Where Temple's bound loses for ¹Σg⁺ and ³Σu⁺ in two electrons on four charges 1/3 (line with spacings R, 2R/3 and R, R = 5 bohr)

Two electrons move in the continuum around fixed point charges: X(1), X(2), X(3) and X(4) lie on a line in that order, with spacings R, 2R/3 and R, where R = 5. In atomic units Ĥ = h₁ + h₂ + 1/r₁₂, with h = −∇²/2 − (1/3)/r_X(1) − (1/3)/r_X(2) − (1/3)/r_X(3) − (1/3)/r_X(4). Energies omit the Coulomb energy among the centres, (1/9)/3.333 + 2·(1/9)/5 + 2·(1/9)/8.333 + (1/9)/13.333 ≈ 0.113. The point group is D∞h, of whose rotations about the z axis only multiples of 45° are used to sort the states. In each of the sectors ¹Σg⁺ (totally symmetric) and ³Σu⁺ (transforming like z), the levels are E₀ ≤ E₁ ≤ …, with each multiplet counted once. How is a trial function's residual spread over kinetic energy, and what does weighting it gain?

Bounds are rounded outwards (lower ones and ρ down, upper ones up), and gaps and percentages come from the printed numbers. Gaps, w and w·m are rounded up, and shares of ‖r‖² down.

Certified lower bounds on the levels of h include −0.2602 (1σg), −0.1934 (1σu), −0.1521 (2σg) and −0.0968 (2σu). Their sums bound the levels of Ĥ, as the repulsion is positive. Bazley's projection, 1/r₁₂ ≥ (Q r₁₂ Q)⁻¹ with Q spanned by the pairs of 43 orbitals, restores part of it:

sector | some low configurations without repulsion | Bazley's E₀ ≥ | Bazley's E₁ ≥
¹Σg⁺ | (1σg)² −0.5204, 1σg 2σg −0.4123, (1σu)² −0.3868 | −0.3349 | −0.3005
³Σu⁺ | 1σg 1σu −0.4536, 1σg 2σu −0.3570, 1σu 2σg −0.3455 | −0.3268 | −0.3005

For a normalized ψ of K symmetrized correlated Gaussians, λ = ⟨Ĥ⟩ is an upper bound and r = (Ĥ − λ)ψ is the residual. If λ < ρ ≤ E₁, then (Ĥ − E₀)(Ĥ − ρ) ≥ 0, which gives Temple's E₀ ≥ λ − ‖r‖²/(ρ − λ). Even with half its kinetic energy, h is certified to stay above −0.35. So with T the electrons' kinetic energy and any s > 0, Ĥ + c ≥ (T + s)/2 for c = 0.7 + s/2. Dividing the product by Ĥ + c discounts the residual's short wavelengths, and gives the weighted bound E₀ ≥ λ − μ(ρ + c)/(ρ − λ) for a certified μ ≥ 2⟨r|(T + s)⁻¹|r⟩. Both norms are rounded up far enough to cover the rounding of λ.

Both norms come from m(t) = ⟨r|exp(−tT)|r⟩, in which kinetic energies above about 1/t are damped: ‖r‖² = m(0), and μ must be at least 2∫exp(−st)m(t)dt over t > 0. That integrand is convex, so trapezoids overestimate it, and any μ ≥ Σ w·m will do. The weight w is exp(−st) times the lengths of the intervals beside t, with 2/s for the unbounded one. Each sector's first table has m for several bases, and that sum for the largest, all rounded up. Its second compares some smaller bases' gaps with their error, estimated by the height δ of their λ above the best one.

¹Σg⁺ has ρ = −0.301, s = 0.2 and c = 0.8:

t | m, K = 16 | m, K = 64 | m, K = 256 | w | w·m
0 | 0.00438 | 0.000953 | 0.000137 | 0.000100 | 1.37×10⁻⁸
0.0001 | not computed | not computed | 1.29×10⁻⁵ | 0.000500 | 6.45×10⁻⁹
0.0005 | not computed | not computed | 3.79×10⁻⁶ | 0.00190 | 7.21×10⁻⁹
0.002 | not computed | 0.000147 | 1.34×10⁻⁶ | 0.00950 | 1.28×10⁻⁸
0.01 | 0.00170 | 4.88×10⁻⁵ | 4.11×10⁻⁷ | 0.0480 | 1.98×10⁻⁸
0.05 | 0.000694 | 1.49×10⁻⁵ | 1.34×10⁻⁷ | 0.189 | 2.54×10⁻⁸
0.2 | 0.000282 | 5.02×10⁻⁶ | 4.76×10⁻⁸ | 0.913 | 4.35×10⁻⁸
1 | 6.04×10⁻⁵ | 9.22×10⁻⁷ | 7.79×10⁻⁹ | 3.93 | 3.07×10⁻⁸
5 | 6.78×10⁻⁶ | 8.35×10⁻⁸ | 5.85×10⁻¹⁰ | 5.16 | 3.02×10⁻⁹

The sum is at most 1.63×10⁻⁷. With μ = 1.63×10⁻⁷ and λ = −0.33431965 the gap is 1.63×10⁻⁷·0.499/0.03331965 ≤ 0.00000245, against Temple's 0.000137/0.03331965 ≤ 0.00412. So E₀ ∈ [−0.33432210, −0.33431965].

K | λ | δ | ‖r‖² | μ | Temple gap/δ | weighted gap/δ
1 | −0.312 | 0.0223 | 0.0167 | 0.0324 | 68 | 66
2 | −0.321 | 0.0133 | 0.0165 | 0.0245 | 62 | 46
4 | −0.3283 | 0.00602 | 0.0141 | 0.0130 | 86 | 39
8 | −0.3326 | 0.00172 | 0.00807 | 0.00326 | 148 | 30
16 | −0.33396 | 0.000360 | 0.00438 | 0.000788 | 369 | 33

³Σu⁺ has ρ = −0.301, s = 0.2 and c = 0.8:

t | m, K = 16 | m, K = 64 | m, K = 256 | w | w·m
0 | 0.00486 | 0.000878 | 0.000137 | 0.000100 | 1.37×10⁻⁸
0.0001 | not computed | not computed | 8.40×10⁻⁶ | 0.000500 | 4.20×10⁻⁹
0.0005 | not computed | not computed | 2.54×10⁻⁶ | 0.00190 | 4.83×10⁻⁹
0.002 | not computed | 0.000105 | 8.77×10⁻⁷ | 0.00950 | 8.34×10⁻⁹
0.01 | 0.00198 | 3.83×10⁻⁵ | 2.80×10⁻⁷ | 0.0480 | 1.35×10⁻⁸
0.05 | 0.000661 | 1.13×10⁻⁵ | 8.58×10⁻⁸ | 0.189 | 1.63×10⁻⁸
0.2 | 0.000215 | 3.69×10⁻⁶ | 2.74×10⁻⁸ | 0.913 | 2.51×10⁻⁸
1 | 4.76×10⁻⁵ | 6.75×10⁻⁷ | 4.51×10⁻⁹ | 3.93 | 1.78×10⁻⁸
5 | 4.77×10⁻⁶ | 5.64×10⁻⁸ | 3.98×10⁻¹⁰ | 5.16 | 2.06×10⁻⁹

The sum is at most 1.06×10⁻⁷. With μ = 1.06×10⁻⁷ and λ = −0.32644709 the gap is 1.06×10⁻⁷·0.499/0.02544709 ≤ 0.00000208, against Temple's 0.000137/0.02544709 ≤ 0.00539. So E₀ ∈ [−0.32644917, −0.32644709].

K | λ | δ | ‖r‖² | μ | Temple gap/δ | weighted gap/δ
1 | −0.306 | 0.0204 | 0.0147 | 0.0277 | 144 | 136
2 | −0.315 | 0.0114 | 0.0141 | 0.0192 | 88 | 60
4 | −0.3223 | 0.00415 | 0.0118 | 0.00793 | 133 | 45
8 | −0.3250 | 0.00145 | 0.00780 | 0.00274 | 224 | 39
16 | −0.32614 | 0.000307 | 0.00486 | 0.000680 | 630 | 44

At most 2.72 m(t) of ‖r‖² can lie at kinetic energies T < 1/t, so the rest lies higher. That share is shown for the largest basis, using a lower bound on its ‖r‖². The table also gives the factors by which the error and the two norms fall as K grows, and the enclosure's width relative to the ionization energy (the ion's ground energy, from a separate trial function, less this level's upper bound: −0.260 + 0.334 = 0.074 for ¹Σg⁺, −0.260 + 0.326 = 0.066 for ³Σu⁺).

sector | share of ‖r‖² | K | δ falls by | μ by | ‖r‖² by | width | seconds for the largest basis
¹Σg⁺ | 1 − 2.72·1.29×10⁻⁵/0.000136 ≥ 74% at T > 10000 | 4 → 16 | 17 | 16 | 3.2 | 0.0033% | 45
³Σu⁺ | 1 − 2.72·8.40×10⁻⁶/0.000135 ≥ 83% at T > 10000 | 4 → 16 | 14 | 12 | 2.4 | 0.0032% | 41